Ground-state bootstrap of four capacitively coupled Josephson junctions

Superconducting islands 1, 2, 3 and 4 and the ground, 0, are joined by the junctions 1–0, 2–0 (area 2), 3–0 and 4–0. A junction of the default area, 1, has capacitance C and Josephson energy 4, in units of e²/2C. A further capacitance C joins each of 1–2, 2–3 and 3–4. H = 4nᵀc⁻¹n + V, where c is the capacitance matrix in units of C, nⱼ = −i ∂/∂φⱼ counts Cooper pairs, with no cut-off, and
  V = −4 cos φ₁ − 8 cos φ₂ − 4 cos φ₃ − 4 cos φ₄.
Bound the ground energy E₀ on both sides.

Bounds, including derived ones, are rounded outwards (lower ones down, upper ones up). Gaps and growth factors come from the printed numbers.

Here c = [2, −1, 0, 0; −1, 4, −1, 0; 0, −1, 3, −1; 0, 0, −1, 2], so the charging energy is (72n₁² + 40n₁n₂ + 16n₁n₃ + 8n₁n₄ + 40n₂² + 32n₂n₃ + 16n₂n₄ + 56n₃² + 56n₃n₄ + 76n₄²)/31. The ground state is invariant under (φ₁, φ₂, φ₃, φ₄) → (−φ₁, −φ₂, −φ₃, −φ₄). For an angle θ, write i[H, θ] = 2κm with [θ, m] = i, and V′ = i[m, V]. The stationarity of m sin tθ is the recursion 2κt⟨m cos tθ m⟩ = ⟨V′ sin tθ⟩ − ½κt³⟨cos tθ⟩. For instance, at t = 1:
  θ = φ₁: κ = 72/31, m = (18n₁ + 5n₂ + 2n₃ + n₄)/18, V′ = (36 sin φ₁ + 20 sin φ₂ + 4 sin φ₃ + 2 sin φ₄)/9
    ⟨m cos θ m⟩ = (558 − 324⟨cos φ₁⟩ − 558⟨cos 2φ₁⟩ − 310⟨cos(φ₁ + φ₂)⟩ − 62⟨cos(φ₁ + φ₃)⟩ − 31⟨cos(φ₁ + φ₄)⟩ + 31⟨cos(φ₁ − φ₄)⟩ + 62⟨cos(φ₁ − φ₃)⟩ + 310⟨cos(φ₁ − φ₂)⟩)/1296
  θ = φ₂: κ = 40/31, m = 0.5n₁ + n₂ + 0.4n₃ + 0.2n₄, V′ = 2 sin φ₁ + 8 sin φ₂ + 1.6 sin φ₃ + 0.8 sin φ₄
    ⟨m cos θ m⟩ = (620 − 100⟨cos φ₂⟩ − 155⟨cos(φ₁ + φ₂)⟩ + 155⟨cos(φ₁ − φ₂)⟩ − 620⟨cos 2φ₂⟩ − 124⟨cos(φ₂ + φ₃)⟩ − 62⟨cos(φ₂ + φ₄)⟩ + 62⟨cos(φ₂ − φ₄)⟩ + 124⟨cos(φ₂ − φ₃)⟩)/400

For a real periodic F, H is the local energy ε = (H exp F)/exp F plus a positive form in the operators ∂ⱼ − ∂ⱼF. Take
  F = 0.7 cos φ₁ + 1.1 cos φ₂ + 0.7 cos φ₃ + 0.7 cos φ₄
  ∂₁F = −0.7 sin φ₁
  ∂₂F = −1.1 sin φ₂
  ∂₃F = −0.7 sin φ₃
  ∂₄F = −0.7 sin φ₄
  ε = (−3709 − 3680 cos φ₁ − 10200 cos φ₂ − 4240 cos φ₃ − 3540 cos φ₄ + 882 cos 2φ₁ + 770 cos(φ₁ + φ₂) + 196 cos(φ₁ + φ₃) + 98 cos(φ₁ + φ₄) − 98 cos(φ₁ − φ₄) − 196 cos(φ₁ − φ₃) − 770 cos(φ₁ − φ₂) + 1210 cos 2φ₂ + 616 cos(φ₂ + φ₃) + 308 cos(φ₂ + φ₄) − 308 cos(φ₂ − φ₄) − 616 cos(φ₂ − φ₃) + 686 cos 2φ₃ + 686 cos(φ₃ + φ₄) − 686 cos(φ₃ − φ₄) + 931 cos 2φ₄)/1550
A sum of squares proves ε ≥ −14.4, so E₀ ≥ −14.4.

At level L, an operator O combines products of up to L of V's exponentials, and of up to L − 1 with one nⱼ. Every state has ⟨O†O⟩ ≥ 0, and the ground state is stationary and has ⟨O†[H, O]⟩ ≥ 0 too. The least and greatest ⟨H⟩ that they allow bound E₀, by exactly checked semidefinite duals. The gap is from the lower bound to the best trial energy, relative to the zero-point energy, E₀ − min V ≈ 7.78.

L | operators | lower, from ⟨O†O⟩ alone | lower | upper | gap | seconds
1 | 13 | −13.04 | −12.87 | none | 0.084 | 0.09
2 | 77 | −12.286 | −12.233 | −10.34 | 0.0023 | 33

Trial states give E₀ ≤ −12.01 (a product state) and E₀ ≤ −12.215 (all |nⱼ| ≤ 6). With constraints left out at level 2:

restriction | lower | distance from the best trial energy grows by
only multiples of one term's angle | −12.238 | ×1.3
no new operator uses φ₁ | −12.41 | ×11
no new operator uses φ₃ | −12.37 | ×8.6

The constraints bound other means too. The last two columns are uncertified.

mean of | certified at level 2, with ⟨H⟩ ≤ the trial energy | an optimum of ⟨O†O⟩ ≥ 0 at level 1 | product state
cos φ₁ | [0.715, 0.742] | 0.74 | 0.72
cos φ₂ | [0.8582, 0.8622] | 0.86 | 0.86
cos φ₃ | [0.759, 0.777] | 0.78 | 0.76
cos φ₄ | [0.707, 0.735] | 0.73 | 0.71

O = −0.2 sin φ₁ + 0.6 sin φ₂ − sin φ₃ + 0.5 sin φ₄ has zero mean, ⟨O[H, O]⟩ ≤ 1.182 and ⟨O²⟩ ≥ 0.375, so E₁ − E₀ ≤ 3.152 (diagonalization gives 2.560). The harmonic approximation min V + ½Σω, with min V ≈ −20 and ω ≈ 2.88, 3.51, 4.55, 5.66, gives −11.7, which is provably too high.